Closed-walk bounds for the Γ-matrix Kitaev model on a 1/4-depleted diamond lattice, K = (1, 1, 1)

Spins 3/2, each with five anticommuting Hermitian matrices Γ that square to 1, sit on an infinite diamond lattice with 1/4 of its sites removed. Its 3D cell has six sites (A1, A2, B1 to B4), and B4(0,0,1) is B4 shifted by (0,0,1) cells. Each cell's ten bonds form three symmetry classes:
class 1, K₁ = 1: A1–B1, A1–B2, A2–B3, A2–B4 (making three-site paths)
class 2, K₂ = 1: B1–B4(0,0,1), B1–B4(1,0,1), B2–B3(0,−1,0), B2–B3(1,−1,0) (making chains)
class 3, K₃ = 1: A1–A2, A1–A2(1,0,0) (making chains)
A site uses a different Γ for each of its bonds in H = Σ K ΓᵢΓⱼ. Bound the ground-state energy per site, e, without assuming a flux sector.

Bounds are rounded outwards (lower ones down, upper ones up). Gaps come from the printed bounds.

Kitaev's mapping turns H into free Majorana fermions with conserved bond signs uᵢⱼ = −uⱼᵢ = ±1. For the best signs, e = −⟨|ε|⟩/2, averaged over the eigenvalues ε of Mᵢⱼ = iKuᵢⱼ. Row sums show |ε| ≤ 4. The moments μₙ = ⟨εⁿ⟩ count closed walks, and odd loops cancel against their reverses. Let w₁, w₂, w₃, w₄, w₅, w₆ be the mean product of iu around these loops, from −1 (π flux) to 1:
w₁: A1–A2–B3–B2(0,1,0)–B3(1,0,0)–A2(1,0,0), four hexagons a cell
w₂: A2–B3–B2(0,1,0)–B3(1,0,0)–A2(1,0,0)–B4(1,0,0)–B1(0,0,−1)–B4, two octagons a cell
w₃: A1–A2–B3–B2(0,1,0)–B3(1,0,0)–B2(1,1,0)–B3(2,0,0)–A2(2,0,0)–A1(1,0,0)–A2(1,0,0), four decagons a cell
w₄: A1–B1–B4(0,0,1)–A2(0,0,1)–A1(0,0,1)–A2(1,0,1)–B4(1,0,1)–B1(1,0,0)–A1(1,0,0)–A2(1,0,0), four decagons a cell
w₅: A1–A2–B3–B2(0,1,0)–B3(1,0,0)–A2(1,0,0)–A1(1,0,0)–B1(1,0,0)–B4(1,0,1)–B1, four decagons a cell
w₆: A1–A2–B3–B2(0,1,0)–B3(1,0,0)–A2(1,0,0)–A1(1,0,0)–B2(1,0,0)–B3(1,−1,0)–B2, four decagons a cell
With ΣK² = 4 at A1 and 3 at B1,
  μ₂ = 10/3
  μ₄ = 58/3
  μ₆ = 400/3 + 8w₁
  μ₈ = 3010/3 + 160w₁ + (16/3)w₂
  μ₁₀ = 23860/3 + 2240w₁ + 120w₂ + (40/3)w₃ + (40/3)w₄ + (40/3)w₅ + (40/3)w₆

Cauchy–Schwarz gives e ≥ −√μ₂/2 ≥ −0.9129. An even polynomial that touches t = |ε| from above at 3/2 and 3 uses more:
  8019 + 6075t² − 432t⁴ + 16t⁶ − 13122t = (2t − 3)²(t − 3)²(99 + 36t + 4t²) ≥ 0.
Averaging gives 13122⟨|ε|⟩ ≤ 66151/3 + 128w₁, which is at most 66535/3, at w₁ = 1. So e ≥ −66535/78732 > −0.8451.

For a trial sector, take u = 1 along each bond as listed, but −1 on A1–B2, repeated in every cell. Then w₁ = 1, w₂ = 1, w₃ = 1, w₄ = 1, w₅ = 1 and w₆ = 1, and this sector has μ₄ = 58/3 and μ₆ = 424/3. Hölder's inequality gives e ≤ −√(μ₂³/μ₄)/2 ≤ −0.6920, and polynomials under |ε| of degree 8, 12, 16 and 32 give −0.7709, −0.7900, −0.7979 and −0.8067. An uncertified band sum is −0.8105.

Any even polynomial above |ε| on [0, 4] bounds e from below once every loop is given its worst flux. A linear program picks one of each degree, and Sturm's theorem checks it. The last two columns describe the uncertified optimum, and like the gap they use the loop relations.
degree | loop types | e ≥ | with loop relations | relative gap to −0.8067 | touches at t | w₁, w₂, w₃, w₄
2 | 0 | −0.9129 | −0.9129 | 13% | 1.8 | –
4 | 0 | −0.8768 | −0.8768 | 8.7% | 1.6, 4.0 | –
6 | 1 | −0.8407 | −0.8407 | 4.2% | 1.2, 2.8 | 1
8 | 2 | −0.8363 | −0.8354 | 3.6% | 1.1, 2.7, 4.0 | 1, 1
10 | 6 | −0.8286 | −0.8251 | 2.3% | 0.9, 2.1, 3.1 | 1, 1, 1, 1
12 | 13 | −0.8280 | −0.8232 | 2.0% | 0.8, 2.0, 3.0, 4.0 | 1, 1, 1, 1
14 | 43 | −0.8274 | −0.8193 | 1.6% | 0.7, 1.7, 2.6, 3.2 | 1, 1, 1, 1
16 | 125 | −0.8274 | −0.8183 | 1.4% | 0.6, 1.7, 2.5, 3.2, 4.0 | 1, 1, 1, 1
Two loops of type 1 merge into one of type 2, whose sign is their product. That relation requires 2w₁ − w₂ ≤ 1. Without the relations, the optimum at degree 8 has w₁ = 1 and w₂ = −1, which makes the left side 3.

The best lower bound is the table's entry for degree 16 with loop relations, from a separate polynomial that isn't printed. So −0.8183 ≤ e ≤ −0.8067. At degree 16 with the loop relations, w₁ ≤ −0.32 would force e ≥ −0.8065, so over 34% of those hexagons have zero flux. The 0.0116 between the bounds is too wide for this energy argument to fix the sign of w₁, w₂ or w₃. Only w₁, w₂ and w₃ were tested in this way.